A sum of squares for the Majorana–Hubbard model on an open chain of six sites

The γᵢ are Hermitian, with γᵢγⱼ + γⱼγᵢ = 2δᵢⱼ, and act on 8 states, of both fermion parities. A string is a Hermitian product such as iγ₁γ₂, and squares to 1. Enclose the lowest eigenvalue E₀ of
  (a) H = iγ₁γ₂ + iγ₂γ₃ − iγ₃γ₄ + iγ₄γ₅ + 2iγ₅γ₆ + 2γ₂γ₃γ₄γ₅
  (b) H = −iγ₁γ₂ − iγ₂γ₃ − iγ₃γ₄ − iγ₄γ₅ − iγ₅γ₆ + γ₁γ₂γ₃γ₄ + 3γ₂γ₃γ₄γ₅ + γ₃γ₄γ₅γ₆
  (c) H = −iγ₁γ₂ − iγ₂γ₃ − iγ₃γ₄ − iγ₄γ₅ − iγ₅γ₆ + 2γ₁γ₂γ₃γ₄ + 2γ₂γ₃γ₄γ₅ + 2γ₃γ₄γ₅γ₆

Bounds are rounded outwards (lower ones down, upper ones up). Unless stated otherwise, percentages come from the rounded numbers as printed.

(a) Giving each term its own lowest eigenvalue, E₀ ≥ −8. The aim is to write the energy as a constant plus squares A†A, whose means cannot be negative. Take
  A₁ = 4 + 6iγ₄γ₅ + 3γ₂γ₄ − 4γ₄γ₆
    A₁†A₁ = 77 + 48iγ₄γ₅ − 36iγ₂γ₅ + 48iγ₅γ₆
  A₂ = 2γ₁ − 2γ₃ + γ₅ + 3iγ₂
    A₂†A₂ = 18 + 12iγ₁γ₂ + 12iγ₂γ₃ − 6iγ₂γ₅
  A₃ = 6γ₅ − 3iγ₂ + 4iγ₆ − 6γ₂γ₃γ₄ + 2γ₂γ₄γ₅
    A₃†A₃ = 101 + 36iγ₂γ₅ + 48iγ₅γ₆ + 72γ₂γ₃γ₄γ₅ − 36iγ₃γ₄ + 12iγ₄γ₅
Let W = A₁†A₁ + 6A₂†A₂ + 2A₃†A₃, and compare it with the energy term by term:
operator | coefficient in W | in 72H
iγ₁γ₂ | 6·12 = 72 | 72
iγ₂γ₃ | 6·12 = 72 | 72
iγ₃γ₄ | 2·(−36) = −72 | −72
iγ₄γ₅ | 48 + 2·12 = 72 | 72
iγ₅γ₆ | 48 + 2·48 = 144 | 144
γ₂γ₃γ₄γ₅ | 2·72 = 144 | 144
iγ₂γ₅ | −36 + 6·(−6) + 2·36 = 0 | 0
1 | 77 + 6·18 + 2·101 = 387 | 0
So 72H = W − 387. As ⟨W⟩ ≥ 0, E₀ ≥ −43/8 = −5.375.

For an upper bound, start from the state with iγ₁γ₂ = iγ₅γ₆ = −1, iγ₃γ₄ = 1. With c = cos θ and s = sin θ, U = exp(iθG/2) has U†PU = cP + i·sPG if P anticommutes with G. Apply U in turn for
  G = γ₂γ₃γ₄γ₆, c₁ = 4/5, s₁ = 3/5
  G = iγ₂γ₄, c₂ = 21/29, s₂ = −20/29
  G = iγ₄γ₆, c₃ = 24/25, s₃ = 7/25
Only products of the fixed strings have nonzero means in the starting state, so ⟨iγ₁γ₂⟩ = −c₁c₂ = −84/145, ⟨iγ₂γ₃⟩ = s₂ = −20/29, ⟨iγ₃γ₄⟩ = c₂c₃ = 504/725, ⟨iγ₄γ₅⟩ = s₁s₂c₃ − c₁s₃ = −2252/3625, ⟨iγ₅γ₆⟩ = −c₁c₃ − s₁s₂s₃ = −2364/3625, ⟨γ₂γ₃γ₄γ₅⟩ = −s₁c₃ + c₁s₂s₃ = −2648/3625. This gives ⟨H⟩ = −84/145 − 20/29 − 504/725 − 2252/3625 + 2·(−2364/3625) + 2·(−2648/3625) ≤ −5.3506.

Hence −5.375 ≤ E₀ ≤ −5.3506, a gap of 0.46% of the trial energy's depth below the spectrum's mean (at 0). Numerically (uncertified) E₀ ≈ −5.3589, so the lower bound has 66% of the slack. Of the unrounded lower bound's slack in the ground state, in shares rounded to add up, the squares in turn hold 51%, 27%, 22%.

(b) Term by term, E₀ ≥ −10. Take
  A₁ = 2iγ₂γ₃ + 3γ₂γ₃γ₄γ₅ − 2iγ₂γ₃γ₄γ₆ − γ₁γ₂γ₅γ₆
    A₁†A₁ = 18 − 12iγ₄γ₅ − 12iγ₅γ₆ + 6γ₁γ₃γ₄γ₆
  A₂ = iγ₄γ₅ − 2γ₁γ₅ − 2γ₃γ₅ + 2iγ₁γ₂γ₃γ₅ + iγ₁γ₃γ₄γ₅
    A₂†A₂ = 14 − 8iγ₃γ₄ − 4γ₁γ₂γ₃γ₄ − 8iγ₂γ₃ − 8iγ₁γ₂
  A₃ = 6 + 6γ₂γ₃γ₄γ₅ + 2γ₃γ₄γ₅γ₆ + 3γ₁γ₅
    A₃†A₃ = 85 + 72γ₂γ₃γ₄γ₅ + 24γ₃γ₄γ₅γ₆ + 36γ₁γ₂γ₃γ₄ − 12γ₁γ₃γ₄γ₆
Let W = 2A₁†A₁ + 3A₂†A₂ + A₃†A₃:
operator | in W | in 24H
iγ₁γ₂ | 3·(−8) = −24 | −24
iγ₂γ₃ | 3·(−8) = −24 | −24
iγ₃γ₄ | 3·(−8) = −24 | −24
iγ₄γ₅ | 2·(−12) = −24 | −24
iγ₅γ₆ | 2·(−12) = −24 | −24
γ₁γ₂γ₃γ₄ | 3·(−4) + 36 = 24 | 24
γ₂γ₃γ₄γ₅ | 72 | 72
γ₃γ₄γ₅γ₆ | 24 | 24
γ₁γ₃γ₄γ₆ | 2·6 − 12 = 0 | 0
1 | 2·18 + 3·14 + 85 = 163 | 0
So 24H = W − 163. Thus E₀ ≥ −163/24 ≥ −6.7917.

For an upper bound, start from the state with iγ₁γ₂ = iγ₃γ₄ = iγ₅γ₆ = 1. Apply U in turn for
  G = γ₁γ₃γ₄γ₅, c₁ = 4/5, s₁ = 3/5
  G = iγ₂γ₄, c₂ = 15/17, s₂ = 8/17
  G = iγ₄γ₆, c₃ = 24/25, s₃ = 7/25
Then ⟨iγ₁γ₂⟩ = c₁c₂ = 12/17, ⟨iγ₂γ₃⟩ = s₂ = 8/17, ⟨iγ₃γ₄⟩ = c₂c₃ = 72/85, ⟨iγ₄γ₅⟩ = s₁s₂c₃ + c₁s₃ = 1052/2125, ⟨iγ₅γ₆⟩ = c₁c₃ − s₁s₂s₃ = 1464/2125, ⟨γ₁γ₂γ₃γ₄⟩ = −c₁c₃ + s₁s₂s₃ = −1464/2125, ⟨γ₂γ₃γ₄γ₅⟩ = −s₁c₃ − c₁s₂s₃ = −1448/2125, ⟨γ₃γ₄γ₅γ₆⟩ = −c₁c₂ = −12/17. This gives ⟨H⟩ = −12/17 − 8/17 − 72/85 − 1052/2125 − 1464/2125 − 1464/2125 + 3·(−1448/2125) − 12/17 ≤ −6.6465.

Hence −6.7917 ≤ E₀ ≤ −6.6465, a gap of 2.2% of the trial energy's depth below the spectrum's mean (at 0). Numerically E₀ ≈ −6.6929, so the lower bound has 68% of the slack. The squares hold 10%, 70%, 20%.

(c) Term by term, E₀ ≥ −11. Take
  A₁ = 1 + 2iγ₂γ₃ + 5γ₂γ₃γ₄γ₅ + 3γ₁γ₅ + iγ₂γ₅ − iγ₂γ₃γ₄γ₆
    A₁†A₁ = 41 + 4iγ₂γ₃ + 10γ₂γ₃γ₄γ₅ + 2iγ₂γ₅ − 20iγ₄γ₅ + 30γ₁γ₂γ₃γ₄ − 10iγ₃γ₄ − 10iγ₅γ₆ + 6iγ₁γ₂ − 6iγ₁γ₂γ₃γ₄γ₅γ₆ − 2γ₃γ₄γ₅γ₆
  A₂ = 10 − 3iγ₁γ₂ − 3iγ₂γ₃ + 3γ₂γ₃γ₄γ₅ + 5γ₃γ₄γ₅γ₆ + γ₃γ₅
    A₂†A₂ = 153 − 60iγ₁γ₂ − 60iγ₂γ₃ + 60γ₂γ₃γ₄γ₅ + 100γ₃γ₄γ₅γ₆ − 30iγ₁γ₂γ₃γ₄γ₅γ₆ + 18iγ₄γ₅ − 6iγ₂γ₅
Let W = 16A₁†A₁ + 5A₂†A₂:
operator | in W | in 240H
iγ₁γ₂ | 16·6 + 5·(−60) = −204 | −240
iγ₂γ₃ | 16·4 + 5·(−60) = −236 | −240
iγ₃γ₄ | 16·(−10) = −160 | −240
iγ₄γ₅ | 16·(−20) + 5·18 = −230 | −240
iγ₅γ₆ | 16·(−10) = −160 | −240
γ₁γ₂γ₃γ₄ | 16·30 = 480 | 480
γ₂γ₃γ₄γ₅ | 16·10 + 5·60 = 460 | 480
γ₃γ₄γ₅γ₆ | 16·(−2) + 5·100 = 468 | 480
iγ₂γ₅ | 16·2 + 5·(−6) = 2 | 0
iγ₁γ₂γ₃γ₄γ₅γ₆ | 16·(−6) + 5·(−30) = −246 | 0
1 | 16·41 + 5·153 = 1421 | 0
So 240H = W − 1421 − 36iγ₁γ₂ − 4iγ₂γ₃ − 80iγ₃γ₄ − 10iγ₄γ₅ − 80iγ₅γ₆ + 20γ₂γ₃γ₄γ₅ + 12γ₃γ₄γ₅γ₆ − 2iγ₂γ₅ + 246iγ₁γ₂γ₃γ₄γ₅γ₆. As ⟨W⟩ ≥ 0 and no string's mean exceeds 1 in size, E₀ ≥ (−1421 − 36 − 4 − 80 − 10 − 80 − 20 − 12 − 2 − 246)/240 = −7.9625.

For an upper bound, start from the state with iγ₁γ₂ = iγ₃γ₄ = iγ₅γ₆ = 1. Apply U in turn for
  G = iγ₂γ₆, c₁ = 24/25, s₁ = 7/25
  G = iγ₂γ₄, c₂ = 24/25, s₂ = 7/25
  G = γ₁γ₂γ₃γ₅, c₃ = 24/25, s₃ = 7/25
Then ⟨iγ₁γ₂⟩ = c₁c₂ = 576/625, ⟨iγ₂γ₃⟩ = s₂ = 7/25, ⟨iγ₃γ₄⟩ = c₂c₃ = 576/625, ⟨iγ₄γ₅⟩ = s₁s₂c₃ + c₁s₃ = 5376/15625, ⟨iγ₅γ₆⟩ = c₁c₃ − s₁s₂s₃ = 14057/15625, ⟨γ₁γ₂γ₃γ₄⟩ = −c₁c₃ + s₁s₂s₃ = −14057/15625, ⟨γ₂γ₃γ₄γ₅⟩ = −s₁c₃ − c₁s₂s₃ = −5376/15625, ⟨γ₃γ₄γ₅γ₆⟩ = −c₁c₂ = −576/625. This gives ⟨H⟩ = −576/625 − 7/25 − 576/625 − 5376/15625 − 14057/15625 + 2·(−14057/15625) + 2·(−5376/15625) + 2·(−576/625) ≤ −7.6975.

Hence −7.9625 ≤ E₀ ≤ −7.6975, a gap of 3.4% of the trial energy's depth below the spectrum's mean (at 0). Numerically E₀ ≈ −7.7224, so the lower bound has 91% of the slack. The squares hold 13%, 6%, and the leftover terms 81%.